A quantum dot of 14 unit cubes in three layers

Layer 1:
· A ·
B C D
E · ·

Layer 2:
· · ·
F G H
I J K

Layer 3:
· L ·
· M ·
· N ·

Layers are stacked along z, with x to the right and y up the page. Bound the lowest eigenvalue λ of the continuum −∇² in the union of A to N, with ψ = 0 on its surface. Where is the coarse lower bound's slack?

Bounds are rounded outwards (lower ones down, upper ones up). Gaps come from the printed bounds.

Enlarging the dot lowers λ, so the enclosing 3×3×3 box gives λ ≥ π²(1/9 + 1/9 + 1/9) ≥ 3.289. The ball of the same volume 14, with a radius just under 1.4952, lies lower too (Faber–Krahn), so λ ≥ π²/1.4952² ≥ 4.414. Along a wall-to-wall chord of length ℓ, the kinetic energy is at least π²/ℓ² per unit probability. Summed over the axis-parallel chords through a point, 1/ℓ² is 1/9 + 1/9 + 1/4 = 17/36 in C and G; 1/9 + 1/4 + 1/4 = 11/18 in B, F, H, I and J; 1/9 + 1/9 + 1 = 11/9 in M; 1/9 + 1/4 + 1 = 49/36 in D, K and N; 1/4 + 1/4 + 1 = 3/2 in E; 1/9 + 1 + 1 = 19/9 in L; and no less in A. So λ ≥ 17π²/36 ≥ 4.660.

A plane section, which costs at least its own lowest level (certified separately), can replace two of the chords. Each cube then pays for its section and for the chord normal to it.

normal | sections and their lower bounds | a cheapest cube | λ ≥
x | ACGJLMN 4.45; BEFI 4.93; DHK 9.58 | C: 4.45 + π²/9 | 5.54
y | BCDFGHM 3.26; EIJKN 7.68; A, L 19.73 | M: 3.26 + π²/9 | 4.35
z | FGHIJK 3.56; ABCDE 7.68; LMN 10.96 | G: 3.56 + π²/9 | 4.65

The inscribed 3×1×2 box BCDFGH gives λ ≤ 49π²/36 ≤ 13.44. A better trial state mixes the normalized ground states of four boxes, each extended by zero: u₁ on BCDFGH (3×1×2, level 13.44), u₂ on FGHIJK (3×2×1, level 13.44), u₃ on BEFI (1×2×2, level 14.81) and u₄ on GJMN (1×2×2, level 14.81). Where they overlap, (∫uᵢuⱼ, ∫∇uᵢ·∇uⱼ) is (0.360, 2.18) for u₁u₂; (0.214, 1.30) for u₁u₃ and u₂u₃; (0.136, 0.151) for u₁u₄; (0.429, 2.60) for u₂u₄. These are rounded to the safe side, and ψ = 9u₁ + 10u₂ + 4u₃ + 7u₄ has ∫ψ² ≥ 420.524 and ∫|∇ψ|² ≤ 4368.316, so λ ≤ 10.39.

Hersch's method gives each shared face its own number p, and adds p∫ψ² over that face to the energy on one side and −p∫ψ² on the other, which changes nothing in total. Each cube then separates into intervals with these Robin coefficients at their ends (∞ at walls), and λ is at least the lowest cube's level. The table gives each interval's two coefficients and its ground state, with rounded constants and coordinates measured within the cube, and adds up the exact levels, each rounded down.

cube | x ends: ground state | y | z | level ≥
A | (∞, ∞): sin(πx) | (−3.4, ∞): sinh(3.39(1−y)) | (∞, ∞): sin(πz) | 9.86 − 11.51 + 9.86 = 8.21
B | (∞, −0.1): sin(1.50x) | (1.2, ∞): sin(2.09(1−y)) | (∞, −0.6): sin(1.05z) | 2.26 + 4.37 + 1.10 = 7.73
C | (0.1, 1.1): cos(0.958x − 0.10) | (∞, 3.4): sin(2.51y) | (∞, −0.8): sin(0.759z) | 0.91 + 6.28 + 0.57 = 7.76
D | (−1.1, ∞): sinh(0.553(1−x)) | (∞, ∞): sin(πy) | (∞, −1.5): sinh(1.29z) | −0.31 + 9.86 − 1.66 = 7.89
E | (∞, ∞): sin(πx) | (∞, −1.2): sinh(0.790y) | (∞, −1.5): sinh(1.29z) | 9.86 − 0.63 − 1.66 = 7.57
F | (∞, −0.7): sin(0.921x) | (0.4, ∞): sin(1.79(1−y)) | (0.6, ∞): sin(1.88(1−z)) | 0.84 + 3.20 + 3.53 = 7.57
G | (0.7, 1.4): cos(1.31x − 0.49) | (0.8, ∞): sin(1.96(1−y)) | (0.8, 1.9): cos(1.43z − 0.51) | 1.71 + 3.83 + 2.05 = 7.59
H | (−1.4, ∞): sinh(1.14(1−x)) | (1.1, ∞): sin(2.06(1−y)) | (1.5, ∞): sin(2.17(1−z)) | −1.31 + 4.24 + 4.72 = 7.65
I | (∞, −0.5): sin(1.17x) | (∞, −0.4): sin(1.26y) | (1.5, ∞): sin(2.17(1−z)) | 1.35 + 1.59 + 4.72 = 7.66
J | (0.5, 1.5): cos(1.25x − 0.38) | (∞, −0.8): sin(0.759y) | (∞, 2.3): sin(2.35z) | 1.57 + 0.57 + 5.50 = 7.64
K | (−1.5, ∞): sinh(1.29(1−x)) | (∞, −1.1): sinh(0.553y) | (∞, ∞): sin(πz) | −1.66 − 0.31 + 9.86 = 7.89
L | (∞, ∞): sin(πx) | (−3.4, ∞): sinh(3.39(1−y)) | (∞, ∞): sin(πz) | 9.86 − 11.51 + 9.86 = 8.21
M | (∞, ∞): sin(πx) | (−0.2, 3.4): sin(1.08(1−y) + 0.31) | (−1.9, ∞): sinh(1.80(1−z)) | 9.86 + 1.16 − 3.24 = 7.78
N | (∞, ∞): sin(πx) | (∞, 0.2): sin(1.69y) | (−2.3, ∞): sinh(2.25(1−z)) | 9.86 + 2.85 − 5.06 = 7.65

Hence λ ≥ 7.57, set by E and F, which beats the planes' 5.54. Subdividing tightens this. Each row below uses the optimal p on its grid for the lower bound, and Rayleigh–Ritz with piecewise triquadratic functions for the upper one. Graded parts grow as 1:3:5 from both ends.

parts per side | numbers p | functions | lower | upper | gap/upper | time
1 | 19 | 39 | 7.67 | 9.22 | 17% | 10 ms
2 equal | 244 | 567 | 8.10 | 9.03 | 10% | 50 ms
4 equal | 2320 | 5775 | 8.48 | 8.94 | 5.1% | 0.6 s
4 graded | 2320 | 5775 | 8.59 | 8.91 | 3.6% | 0.6 s
6 graded | 8244 | 20999 | 8.72 | 8.89 | 1.9% | 4.9 s

With undivided cubes, the best p makes all 14 levels equal, and their Lagrange multipliers act as probabilities. On the best trial state the 14 inequalities have a total slack of 8.89 − 7.67 ≈ 1.2. The shares, uncertified, are:

cube | multiplier | trial probability | slack
G | 31.3% | 34.2% | 34.4%
J | 16.6% | 16.8% | 16.2%
F | 10.5% | 12.4% | 6.6%
C | 10.1% | 7.8% | 14.0%
I | 7.4% | 7.1% | 9.4%
H | 5.0% | 5.5% | 5.4%
B | 6.2% | 5.3% | 6.0%
M | 3.2% | 3.2% | 2.3%
N | 2.9% | 2.4% | 1.3%
K | 2.1% | 2.2% | 1.0%
E | 2.3% | 1.6% | 1.9%
D | 1.5% | 1.3% | 0.6%
A | 0.8% | 0.2% | 0.8%
L | 0.1% | <0.1% | 0.1%